Ranking 4 shapes of H₆⁵⁺

Shape I: Sites 1–6 are fixed at (0,0,0), (0,0,1), (0,1,1), (1,0,0), (1,1,1) and (2,1,1), in units of 0.7.
Shape II: Sites 1–6 are fixed at (0,1,0), (1,0,0), (1,1,0), (1,1,1), (1,1,2) and (1,1,3), in units of 0.7.
Shape III: Sites 1–6 are fixed at (0,0,1), (1,0,0), (1,0,1), (1,1,1), (2,0,0) and (2,1,1), in units of 0.7.
Shape IV: Sites 1–6 are fixed at (0,0,1), (1,0,0), (1,0,1), (1,1,1), (2,1,1) and (3,1,1), in units of 0.7.
Each site holds a proton. An electron in ℝ³ has H = −½Δ − Σ Zᵢ/rᵢ in atomic units, Zᵢ being the 6 charges and rᵢ its distances to them. How do I, II, III and IV rank by the ground energy E, and by E + U with the nuclear repulsion U?

Bounds are rounded outwards (lower ones down, upper ones up). Differences and the percentage come from the printed bounds.

First, each one's point group, its repulsion, and the upper bound from an atomic orbital exp(−Zᵢrᵢ) on the best site:
I (C₁): U = 5/0.7 + 4/√0.98 + 3/√1.47 + 1/1.4 + 1/√2.45 + 1/√2.94 is in [15.5941, 15.5942]. Site 5 feels the potential 2/0.7 + 2/0.990 + 1/1.21 ≈ 5.70, and gives E ≤ −4.28.
II (Cs): U = 5/0.7 + 3/√0.98 + 2/1.4 + 2/√2.45 + 1/2.1 + 2/√4.9 is in [14.2593, 14.2594]. Site 4 feels the potential 2/0.7 + 2/0.990 + 1/1.4 ≈ 5.59, and gives E ≤ −4.23.
III (Cs): U = 5/0.7 + 6/√0.98 + 2/√1.47 + 2/√2.45 is in [16.1310, 16.1311]. Site 3 feels the potential 3/0.7 + 2/0.990 ≈ 6.31, and gives E ≤ −4.45.
IV (C₁): U = 5/0.7 + 4/√0.98 + 1/√1.47 + 1/1.4 + 2/√2.45 + 1/√2.94 + 1/√4.9 is in [15.0352, 15.0353]. Site 3 feels the potential 3/0.7 + 1/0.990 + 1/1.57 ≈ 5.93, and gives E ≤ −4.28.

By Lieb's monotonicity theorem, E can't fall if none of the 15 distances shrinks.
E(IV) ≤ E(II): going from one to the other stretches R₂₅ from 1.21 to 1.57, R₂₆ from 1.71 to 2.21, R₃₅ from 0.990 to 1.4 and R₃₆ from 1.57 to 2.1.

Write E = −k²/2. Relative to −½Δ + k²/2, each k/rᵢ has the eigenvalue 1/n on the nth shell of Sturmians (hydrogen orbitals with exponent k) about its site. Raising these to 1/(N+1) past shell N can only strengthen the attraction, and dropping them only weaken it, so finite matrices enclose E (Birman–Schwinger). The table has these enclosures, and how many of the 6 pairs they order.
N | I | II | III | IV | by E | by E+U | time
2 | [−6.17, −4.98] | [−5.89, −4.39] | [−6.33, −5.20] | [−6.08, −4.74] | 0 | 0 | 50 ms
4 | [−6.000, −5.920] | [−5.56, −5.36] | [−6.202, −6.143] | [−5.85, −5.72] | 6 | 6 | 80 ms
6 | [−5.986, −5.967] | [−5.530, −5.490] | [−6.192, −6.176] | [−5.832, −5.806] | 6 | 6 | 0.3 s
8 | [−5.9827, −5.9747] | [−5.524, −5.510] | [−6.1888, −6.1816] | [−5.8273, −5.8179] | 6 | 6 | 1.4 s

With the best bounds above, the differences in E are I − III in [0.198, 0.215], IV − I in [0.147, 0.165] and II − IV in [0.293, 0.318]. So III < I < IV < II. The widest enclosure is 2.1% of the least difference between III and II, 0.6576. The differences in E + U are IV − II in [0.458, 0.483], I − IV in [0.394, 0.412] and III − I in [0.322, 0.339]. So II < IV < I < III.